Conserved strings in an Ising model with transverse fields on some sites on a strip of three triangles

Each site has a spin ½ with Pauli matrices X, Y, Z, and a string is a product of these. Find the lowest eigenvalue E₀, and the next, of
  (a) H = 4Z₁Z₂ + 2Z₁Z₃ + 3Z₂Z₃ + 3Z₂Z₄ + 3Z₃Z₄ + 2Z₃Z₅ + 4Z₄Z₅ − 2X₂
  (b) H = −Z₁Z₂ − Z₁Z₃ − Z₂Z₃ − Z₂Z₄ − Z₃Z₄ − Z₃Z₅ − Z₄Z₅ − 4X₂ − 4X₅
  (c) H = 4Z₁Z₂ + Z₁Z₃ + Z₂Z₃ + 2Z₂Z₄ + Z₃Z₄ + Z₃Z₅ + 4Z₄Z₅ − 4X₃
  (d) H = Z₁Z₂ − Z₁Z₃ − 3Z₂Z₃ − 3Z₂Z₄ − 3Z₃Z₄ − Z₃Z₅ + Z₄Z₅ − 2X₂ − 4X₅

Lower bounds are rounded down. Percentages come from the rounded numbers as printed.

(a) A sum Σ aP of mutually anticommuting strings squares to Σ a², so it is at least −√(Σ a²). Splitting the terms into such groups,
  −2X₂ + 4Z₁Z₂ ≥ −√(4 + 16) = −2√5
  2Z₁Z₃ + 3Z₂Z₃ + 3Z₂Z₄ + 3Z₃Z₄ + 2Z₃Z₅ + 4Z₄Z₅ ≥ −17 (term by term)
and E₀ ≥ −17 − 2√5 ≥ −21.4722.

The independent strings q₁ = Z₁Z₃, q₂ = Z₁Z₄ and q₃ = Z₃Z₅ commute with each other and with every term, so each can be set to ±1. Since Z₂Z₃ = q₁·Z₁Z₂, Z₂Z₄ = q₂·Z₁Z₂, Z₁Z₃ = q₁, Z₃Z₄ = q₁q₂, Z₃Z₅ = q₃, Z₄Z₅ = q₁q₂q₃,
  H = 2q₁ + 3q₁q₂ + 2q₃ + 4q₁q₂q₃ + (4 + 3q₁ + 3q₂)Z₁Z₂ − 2X₂.
Here Z₁Z₂ and X₂ anticommute. In a sector their sum is traceless, and gives a square root with either sign.

Each row is a sector. Its lowest level is the constant, if any, minus the length of each vector of coefficients.
q₁ q₂ q₃ | constant | coefficients of Z₁Z₂, X₂ | lowest level
+ + + | 11 | (10, −2) | 11 − 2√26 ≈ 0.802
+ + − | −1 | (10, −2) | −1 − 2√26 ≈ −11.198
+ − + | −3 | (4, −2) | −3 − 2√5 ≈ −7.472
+ − − | 1 | (4, −2) | 1 − 2√5 ≈ −3.472
− + + | −7 | (4, −2) | −7 − 2√5 ≈ −11.472
− + − | −3 | (4, −2) | −3 − 2√5 ≈ −7.472
− − + | 7 | (−2, −2) | 7 − 2√2 ≈ 4.172
− − − | −5 | (−2, −2) | −5 − 2√2 ≈ −7.828

Each choice of the q's and of the roots' signs holds two states. So E₀ = −7 − 2√5 ≈ −11.4721, with two states. The next level is −1 − 2√26, and the gap is 6 + 2√5 − 2√26 ≈ 0.2741. The first bound was 87% too low.

(b) Grouping the terms,
  −4X₂ − Z₁Z₂ ≥ −√(16 + 1) = −√17
  −4X₅ − Z₃Z₅ ≥ −√(16 + 1) = −√17
  −Z₁Z₃ − Z₂Z₃ − Z₂Z₄ − Z₃Z₄ − Z₄Z₅ ≥ −5 (term by term)
and E₀ ≥ −5 − 2√17 ≥ −13.2463.

The independent strings q₁ = Z₁Z₃ and q₂ = Z₁Z₄ commute with each other and with every term, so each can be set to ±1. Since Z₂Z₃ = q₁·Z₁Z₂, Z₂Z₄ = q₂·Z₁Z₂, Z₄Z₅ = q₁q₂·Z₃Z₅, Z₁Z₃ = q₁, Z₃Z₄ = q₁q₂,
  H = −q₁ − q₁q₂ + (−1 − q₁ − q₂)Z₁Z₂ − 4X₂ + (−1 − q₁q₂)Z₃Z₅ − 4X₅.
Here Z₁Z₂ and X₂ anticommute, and Z₃Z₅ and X₅ anticommute, while the two groups commute. In a sector both groups and their product are traceless, so each gives a square root with either sign.

q₁ q₂ | constant | coefficients of Z₁Z₂, X₂ | coefficients of Z₃Z₅, X₅ | lowest level
+ + | −2 | (−3, −4) | (−2, −4) | −7 − 2√5 ≈ −11.472
+ − | 0 | (−1, −4) | (0, −4) | −4 − √17 ≈ −8.123
− + | 2 | (−1, −4) | (0, −4) | −2 − √17 ≈ −6.123
− − | 0 | (1, −4) | (−2, −4) | −2√5 − √17 ≈ −8.595

Each choice of the q's and of the roots' signs holds two states. So E₀ = −7 − 2√5 ≈ −11.4721, with two states. The next level is −2√5 − √17, and the gap is 7 − √17 ≈ 2.8769. The first bound was 15% too low.

(c) Grouping the terms,
  −4X₃ + Z₁Z₃ ≥ −√(16 + 1) = −√17
  4Z₁Z₂ + Z₂Z₃ + 2Z₂Z₄ + Z₃Z₄ + Z₃Z₅ + 4Z₄Z₅ ≥ −13 (term by term)
and E₀ ≥ −13 − √17 ≥ −17.1232.

The independent strings q₁ = Z₁Z₂, q₂ = Z₁Z₄ and q₃ = Z₁Z₅ commute with each other and with every term, so each can be set to ±1. Since Z₂Z₃ = q₁·Z₁Z₃, Z₃Z₄ = q₂·Z₁Z₃, Z₃Z₅ = q₃·Z₁Z₃, Z₁Z₂ = q₁, Z₂Z₄ = q₁q₂, Z₄Z₅ = q₂q₃,
  H = 4q₁ + 2q₁q₂ + 4q₂q₃ + (1 + q₁ + q₂ + q₃)Z₁Z₃ − 4X₃.
Here Z₁Z₃ and X₃ anticommute. In a sector their sum is traceless, and gives a square root with either sign.

q₁ q₂ q₃ | constant | coefficients of Z₁Z₃, X₃ | lowest level
+ + + | 10 | (4, −4) | 10 − 4√2 ≈ 4.343
+ + − | 2 | (2, −4) | 2 − 2√5 ≈ −2.472
+ − + | −2 | (2, −4) | −2 − 2√5 ≈ −6.472
+ − − | 6 | (0, −4) | 2
− + + | −2 | (2, −4) | −2 − 2√5 ≈ −6.472
− + − | −10 | (0, −4) | −14
− − + | −6 | (0, −4) | −10
− − − | 2 | (−2, −4) | 2 − 2√5 ≈ −2.472

Each choice of the q's and of the roots' signs holds two states. So E₀ = −14, with two states. The next level is −10, and the gap is 4. The first bound was 22% too low.

(d) Grouping the terms,
  −2X₂ − 3Z₂Z₃ ≥ −√(4 + 9) = −√13
  −4X₅ − Z₃Z₅ ≥ −√(16 + 1) = −√17
  Z₁Z₂ − Z₁Z₃ − 3Z₂Z₄ − 3Z₃Z₄ + Z₄Z₅ ≥ −9 (term by term)
and E₀ ≥ −9 − √13 − √17 ≥ −16.7287.

The independent strings q₁ = Z₁Z₃ and q₂ = Z₁Z₄ commute with each other and with every term, so each can be set to ±1. Since Z₂Z₃ = q₁·Z₁Z₂, Z₂Z₄ = q₂·Z₁Z₂, Z₄Z₅ = q₁q₂·Z₃Z₅, Z₁Z₃ = q₁, Z₃Z₄ = q₁q₂,
  H = −q₁ − 3q₁q₂ + (1 − 3q₁ − 3q₂)Z₁Z₂ − 2X₂ + (−1 + q₁q₂)Z₃Z₅ − 4X₅.
Here Z₁Z₂ and X₂ anticommute, and Z₃Z₅ and X₅ anticommute, while the two groups commute. In a sector both groups and their product are traceless, so each gives a square root with either sign.

q₁ q₂ | constant | coefficients of Z₁Z₂, X₂ | coefficients of Z₃Z₅, X₅ | lowest level
+ + | −4 | (−5, −2) | (0, −4) | −8 − √29 ≈ −13.385
+ − | 2 | (1, −2) | (−2, −4) | 2 − 3√5 ≈ −4.708
− + | 4 | (1, −2) | (−2, −4) | 4 − 3√5 ≈ −2.708
− − | −2 | (7, −2) | (0, −4) | −6 − √53 ≈ −13.280

Each choice of the q's and of the roots' signs holds two states. So E₀ = −8 − √29 ≈ −13.3852, with two states. The next level is −6 − √53, and the gap is 2 + √29 − √53 ≈ 0.1051. The first bound was 25% too low.